Supersymmetric fermions on a tree of six sites

Spinless fermions may not occupy both ends of a bond, and the bonds are 1–2, 2–3, 3–4, 4–5, 4–6. Pᵢ projects on the states with all neighbours of i empty, and H = Σᵢ λᵢ²Pᵢ + Σ λᵢλⱼ(Pᵢc†ᵢcⱼPⱼ + h.c.), the second sum over bonds. Find the lowest eigenvalue E₀, and the particle numbers N at which it occurs, for
  (a) λ = (2, 1, 1, 2, 2, 2)
  (b) λ = (3, 1, 3, 3, 1, 1)
  (c) λ = (2, 1, 2, 3, 1, 1)
  (d) λ = (1, 2, 1, 1, 2, 1)

(a) Q = Σ λᵢcᵢPᵢ has Q² = 0 and QQ† + Q†Q = H. So H ≥ 0, and Q pairs every state of positive energy with one of the other parity. Counting configurations by N gives Witten's index 1 − 6 + 10 − 5 + 1 = 1, so E₀ = 0. With kets listing the occupied sites, created in ascending order, Q|i⟩ = λᵢ|∅⟩ and
  Q|13⟩ = −|1⟩ + 2|3⟩; Q|14⟩ = −2|1⟩ + 2|4⟩; Q|15⟩ = −2|1⟩ + 2|5⟩; Q|16⟩ = −2|1⟩ + 2|6⟩; Q|24⟩ = −2|2⟩ + |4⟩; Q|25⟩ = −2|2⟩ + |5⟩; Q|26⟩ = −2|2⟩ + |6⟩; Q|35⟩ = −2|3⟩ + |5⟩; Q|36⟩ = −2|3⟩ + |6⟩; Q|56⟩ = −2|5⟩ + 2|6⟩
  Q|135⟩ = 2|13⟩ − |15⟩ + 2|35⟩; Q|136⟩ = 2|13⟩ − |16⟩ + 2|36⟩; Q|156⟩ = 2|15⟩ − 2|16⟩ + 2|56⟩; Q|256⟩ = 2|25⟩ − 2|26⟩ + |56⟩; Q|356⟩ = 2|35⟩ − 2|36⟩ + |56⟩
  Q|1356⟩ = −2|135⟩ + 2|136⟩ − |156⟩ + 2|356⟩
On N = 1 to 4, Q has the ranks 1, 5, 4, 1, whatever the λ, as rescaling each ket by the product of its λᵢ shows. A sector has as many zero-energy states as configurations, minus the ranks of Q into it and out of it. At N = 2 the number of zero-energy states is 10 − 5 − 4 = 1, namely 2|13⟩ − 13|14⟩ + 6|15⟩ + 6|16⟩ + 26|24⟩ − 13|25⟩ − 13|26⟩ + |35⟩ + |36⟩. On that state Q gives the coefficients −2 + 26 − 12 − 12 on |1⟩, −52 + 26 + 26 on |2⟩, 4 − 2 − 2 on |3⟩, −26 + 26 on |4⟩, 12 − 13 + 1 on |5⟩, 12 − 13 + 1 on |6⟩, and Q† gives 4 − 6 + 2 on |135⟩, 4 − 6 + 2 on |136⟩, 12 − 12 on |156⟩, −26 + 26 on |256⟩, 2 − 2 on |356⟩. All these sums vanish. So E₀ = 0, and it occurs only at N = 2.

(b) Now
  Q|13⟩ = −3|1⟩ + 3|3⟩; Q|14⟩ = −3|1⟩ + 3|4⟩; Q|15⟩ = −|1⟩ + 3|5⟩; Q|16⟩ = −|1⟩ + 3|6⟩; Q|24⟩ = −3|2⟩ + |4⟩; Q|25⟩ = −|2⟩ + |5⟩; Q|26⟩ = −|2⟩ + |6⟩; Q|35⟩ = −|3⟩ + 3|5⟩; Q|36⟩ = −|3⟩ + 3|6⟩; Q|56⟩ = −|5⟩ + |6⟩
  Q|135⟩ = |13⟩ − 3|15⟩ + 3|35⟩; Q|136⟩ = |13⟩ − 3|16⟩ + 3|36⟩; Q|156⟩ = |15⟩ − |16⟩ + 3|56⟩; Q|256⟩ = |25⟩ − |26⟩ + |56⟩; Q|356⟩ = |35⟩ − |36⟩ + 3|56⟩
  Q|1356⟩ = −|135⟩ + |136⟩ − 3|156⟩ + 3|356⟩
On N = 1 to 4, Q has the ranks 1, 5, 4, 1. At N = 2 the number of zero-energy states is 10 − 5 − 4 = 1, namely 18|13⟩ − 40|14⟩ + 33|15⟩ + 33|16⟩ + 120|24⟩ − 180|25⟩ − 180|26⟩ + 27|35⟩ + 27|36⟩. On that state Q gives the coefficients −54 + 120 − 33 − 33 on |1⟩, −360 + 180 + 180 on |2⟩, 54 − 27 − 27 on |3⟩, −120 + 120 on |4⟩, 99 − 180 + 81 on |5⟩, 99 − 180 + 81 on |6⟩, and Q† gives 18 − 99 + 81 on |135⟩, 18 − 99 + 81 on |136⟩, 33 − 33 on |156⟩, −180 + 180 on |256⟩, 27 − 27 on |356⟩. All these sums vanish. So E₀ = 0, and it occurs only at N = 2.

(c) Now
  Q|13⟩ = −2|1⟩ + 2|3⟩; Q|14⟩ = −3|1⟩ + 2|4⟩; Q|15⟩ = −|1⟩ + 2|5⟩; Q|16⟩ = −|1⟩ + 2|6⟩; Q|24⟩ = −3|2⟩ + |4⟩; Q|25⟩ = −|2⟩ + |5⟩; Q|26⟩ = −|2⟩ + |6⟩; Q|35⟩ = −|3⟩ + 2|5⟩; Q|36⟩ = −|3⟩ + 2|6⟩; Q|56⟩ = −|5⟩ + |6⟩
  Q|135⟩ = |13⟩ − 2|15⟩ + 2|35⟩; Q|136⟩ = |13⟩ − 2|16⟩ + 2|36⟩; Q|156⟩ = |15⟩ − |16⟩ + 2|56⟩; Q|256⟩ = |25⟩ − |26⟩ + |56⟩; Q|356⟩ = |35⟩ − |36⟩ + 2|56⟩
  Q|1356⟩ = −|135⟩ + |136⟩ − 2|156⟩ + 2|356⟩
On N = 1 to 4, Q has the ranks 1, 5, 4, 1. At N = 2 the number of zero-energy states is 10 − 5 − 4 = 1, namely 6|13⟩ − 10|14⟩ + 9|15⟩ + 9|16⟩ + 20|24⟩ − 30|25⟩ − 30|26⟩ + 6|35⟩ + 6|36⟩. On that state Q gives the coefficients −12 + 30 − 9 − 9 on |1⟩, −60 + 30 + 30 on |2⟩, 12 − 6 − 6 on |3⟩, −20 + 20 on |4⟩, 18 − 30 + 12 on |5⟩, 18 − 30 + 12 on |6⟩, and Q† gives 6 − 18 + 12 on |135⟩, 6 − 18 + 12 on |136⟩, 9 − 9 on |156⟩, −30 + 30 on |256⟩, 6 − 6 on |356⟩. All these sums vanish. So E₀ = 0, and it occurs only at N = 2.

(d) Now
  Q|13⟩ = −|1⟩ + |3⟩; Q|14⟩ = −|1⟩ + |4⟩; Q|15⟩ = −2|1⟩ + |5⟩; Q|16⟩ = −|1⟩ + |6⟩; Q|24⟩ = −|2⟩ + 2|4⟩; Q|25⟩ = −2|2⟩ + 2|5⟩; Q|26⟩ = −|2⟩ + 2|6⟩; Q|35⟩ = −2|3⟩ + |5⟩; Q|36⟩ = −|3⟩ + |6⟩; Q|56⟩ = −|5⟩ + 2|6⟩
  Q|135⟩ = 2|13⟩ − |15⟩ + |35⟩; Q|136⟩ = |13⟩ − |16⟩ + |36⟩; Q|156⟩ = |15⟩ − 2|16⟩ + |56⟩; Q|256⟩ = |25⟩ − 2|26⟩ + 2|56⟩; Q|356⟩ = |35⟩ − 2|36⟩ + |56⟩
  Q|1356⟩ = −|135⟩ + 2|136⟩ − |156⟩ + |356⟩
On N = 1 to 4, Q has the ranks 1, 5, 4, 1. At N = 2 the number of zero-energy states is 10 − 5 − 4 = 1, namely 10|13⟩ − 70|14⟩ + 24|15⟩ + 12|16⟩ + 35|24⟩ − 14|25⟩ − 7|26⟩ + 4|35⟩ + 2|36⟩. On that state Q gives the coefficients −10 + 70 − 48 − 12 on |1⟩, −35 + 28 + 7 on |2⟩, 10 − 8 − 2 on |3⟩, −70 + 70 on |4⟩, 24 − 28 + 4 on |5⟩, 12 − 14 + 2 on |6⟩, and Q† gives 20 − 24 + 4 on |135⟩, 10 − 12 + 2 on |136⟩, 24 − 24 on |156⟩, −14 + 14 on |256⟩, 4 − 4 on |356⟩. All these sums vanish. So E₀ = 0, and it occurs only at N = 2.